Order of two Bloch levels at H in a body-centred cubic lattice with space group Ia3̄

A particle in the infinite continuum has H = −∇² + V, with

V = 2 C₁
C₁ = sin 3x sin 2y cos z + cyclic

Lengths are in units of a/2π and energies of (2πħ/a)²/2m, for a cube of side a. Reciprocal vectors G = (h, j, l) have integer entries with h + j + l even, and |G|² = h² + j² + l².

At Bloch vector k = (1, 0, 0), sector A is even under (x, y, z) → (x, y + π, −z) and (−x, −y, −z), and odd under (−x, y, z + π). Sector B is even under (x, y + π, −z), and odd under (−x, y, z + π) and (x + π, −y, z). Bound their lowest levels, E_A and E_B, and Δ = E_B − E_A. “+ cyclic” adds the two images, under x → y → z → x, of all the terms before it in its sum.

Bounds are rounded outwards (lower ones down, upper ones up), and each term in a sum's upper bound is rounded up. Percentages and bounds on Δ come from the printed numbers.

Term by term V ≥ −(2×3) = −6, and subdividing the cell proves V ≥ v = −2.47.

Sector A has symmetrized waves of kinetic energy 1, 3, 5, …, of which seven are needed.

function | kinetic energy t | mean square
f₁ = cos z | 1 | 1/2
f₂ = sin 2x cos y sin 2z | 9 | 1/8
f₃ = cos x sin 3y sin z | 11 | 1/8
f₄ = sin 3x sin 2y | 13 | 1/4
f₅ = sin 3x sin 2y cos 2z | 17 | 1/8
f₆ = cos x sin 3y sin 3z | 19 | 1/8
f₇ = sin 2x cos y sin 4z | 21 | 1/8

C₁f₁ = (1/2) f₂ + (1/2) f₃ + (1/2) f₄ + (1/2) f₅ + (1/2) f₆ + (1/2) f₇
Vf₁ = f₂ + f₃ + f₄ + f₅ + f₆ + f₇

So f₁ has energy θ = 1, and squared couplings (after normalization) w₂ = 1²/4 = 0.25, w₃ = 1²/4 = 0.25, w₄ = 1²/2 = 0.5, w₅ = 1²/4 = 0.25, w₆ = 1²/4 = 0.25 and w₇ = 1²/4 = 0.25. W = V − v is nonnegative with mean 2.47 in f₁, so Cauchy–Schwarz gives W ≥ |Wf₁⟩⟨Wf₁|/⟨f₁, Wf₁⟩ (Aronszajn). This rank-one term lifts the lowest level of −∇² + v from −1.47 to at least E, for any E between that and the next level, 0.53, at which Σ w/(t + v − E) ≤ 2.47²/(E + 1.47) − 2.47. At E = 0.52 the left side is 0.25/6.01 + 0.25/8.01 + 0.5/10.01 + 0.25/14.01 + 0.25/16.01 + 0.25/18.01 ≤ 0.042 + 0.032 + 0.050 + 0.018 + 0.016 + 0.014 = 0.172 and the right is at least 0.595, so E_A ≥ 0.52. V averages 0 in f₄, so f₁ + u f₄ has energy (1 + u + 6.5 u²)/(1 + 0.5 u²), and u = −0.083 gives E_A ≤ 0.96.

Sector B starts at t = 1, 3, 5, …, of which six are needed.

function | t | mean square
g₁ = sin x | 1 | 1/2
g₂ = cos 2x sin 2y cos z | 9 | 1/8
g₃ = cos x cos y sin 3z | 11 | 1/8
g₄ = sin 2x sin 3y sin 2z | 17 | 1/8
g₅ = cos 3x cos y sin 3z | 19 | 1/8
g₆ = cos 4x sin 2y cos z | 21 | 1/8

C₁g₁ = (1/2) g₂ + (1/2) g₃ + (1/2) g₄ − (1/2) g₅ − (1/2) g₆
Vg₁ = g₂ + g₃ + g₄ − g₅ − g₆

Here θ = 1, and w₂ = 1²/4 = 0.25, w₃ = 1²/4 = 0.25, w₄ = 1²/4 = 0.25, w₅ = 1²/4 = 0.25 and w₆ = 1²/4 = 0.25. Now W has mean 2.47, and E = 0.52 lies between −1.47 and 0.53. The sum is 0.25/6.01 + 0.25/8.01 + 0.25/14.01 + 0.25/16.01 + 0.25/18.01 ≤ 0.042 + 0.032 + 0.018 + 0.016 + 0.014 = 0.122, against 2.47²/1.99 − 2.47 ≥ 0.595, so E_B ≥ 0.52. V averages 0 in g₂, so g₁ + u g₂ has energy (1 + 0.5 u + 2.25 u²)/(1 + 0.25 u²), and u = −0.12 gives E_B ≤ 0.97.

So far −0.44 ≤ Δ ≤ 0.45, which leaves the order open. Now let P project on a sector's n functions of least kinetic energy, listed above or not. Ritz's upper bound ignores the rest. Schur's lower bound keeps the couplings to them, but lowers V to −2.47 among them. Aronszajn's lowers W = V + 2.47 ≥ 0 to WP(PWP)⁻¹PW, and also bounds the second level, which Temple's inequality needs.

sector | n | Ritz (upper) | Schur | Aronszajn | Temple | (upper − best lower)/splitting | time
A | 1 | 1.00 | 0.52 | 0.52 | no bound | 1326% | 3 ms
A | 5 | 1.00 | 0.82 | 0.83 | 0.04 | 470% | 4 ms
A | 12 | 0.946 | 0.849 | 0.853 | 0.313 | 257% | 4 ms
A | 30 | 0.86759 | 0.86700 | 0.86702 | 0.85825 | 1.6% | 7 ms
A | 74 | 0.86719 | 0.86705 | 0.86705 | 0.86415 | 0.39% | 20 ms
A | 165 | 0.86705949 | 0.86705936 | 0.86705936 | 0.86705444 | 0.00036% | 69 ms
B | 1 | 1.00 | 0.52 | 0.52 | no bound | 1326% | 4 ms
B | 5 | 1.00 | 0.87 | 0.88 | 0.28 | 332% | 4 ms
B | 12 | 0.946 | 0.895 | 0.897 | 0.525 | 135% | 5 ms
B | 30 | 0.90355 | 0.90322 | 0.90322 | 0.89781 | 0.91% | 7 ms
B | 74 | 0.903304 | 0.903246 | 0.903247 | 0.901849 | 0.16% | 16 ms
B | 165 | 0.90324978 | 0.90324969 | 0.90324968 | 0.90324623 | 0.00025% | 58 ms

Hence 0.03619020 ≤ Δ ≤ 0.03619042, and A is lower. Among all the levels at this k (uncertified), E_A is shared by bands 1 to 3 and E_B is shared by bands 4 to 6.

First-order perturbation theory gives Δ = 0, missing the splitting. Second order gives 1 − 0.25/8 − 0.25/10 − 0.5/12 − 0.25/16 − 0.25/18 − 0.25/20 ≈ 0.86007 for A, which is provably too low, by about 19% of |Δ|. For B it gives 1 − 0.25/8 − 0.25/10 − 0.25/16 − 0.25/18 − 0.25/20 ≈ 0.90174, which is provably too low, by about 4.2% of |Δ|.

Against E_B ≈ 0.90325, at n = 12 the Ritz value, 0.94518, is 0.04193 too high and the Schur bound, 0.89585, is 0.00740 too low. The omitted part of the state has mean kinetic energy 19 and mean potential 0.2 (uncertified), where the bound assumes −2.47. Giving every omitted function the least of their kinetic energies, 13, makes the Schur bound 0.86565, which multiplies its error by 5.1. Using the floor −6 instead makes the Schur bound 0.88107, which multiplies its error by 3.0.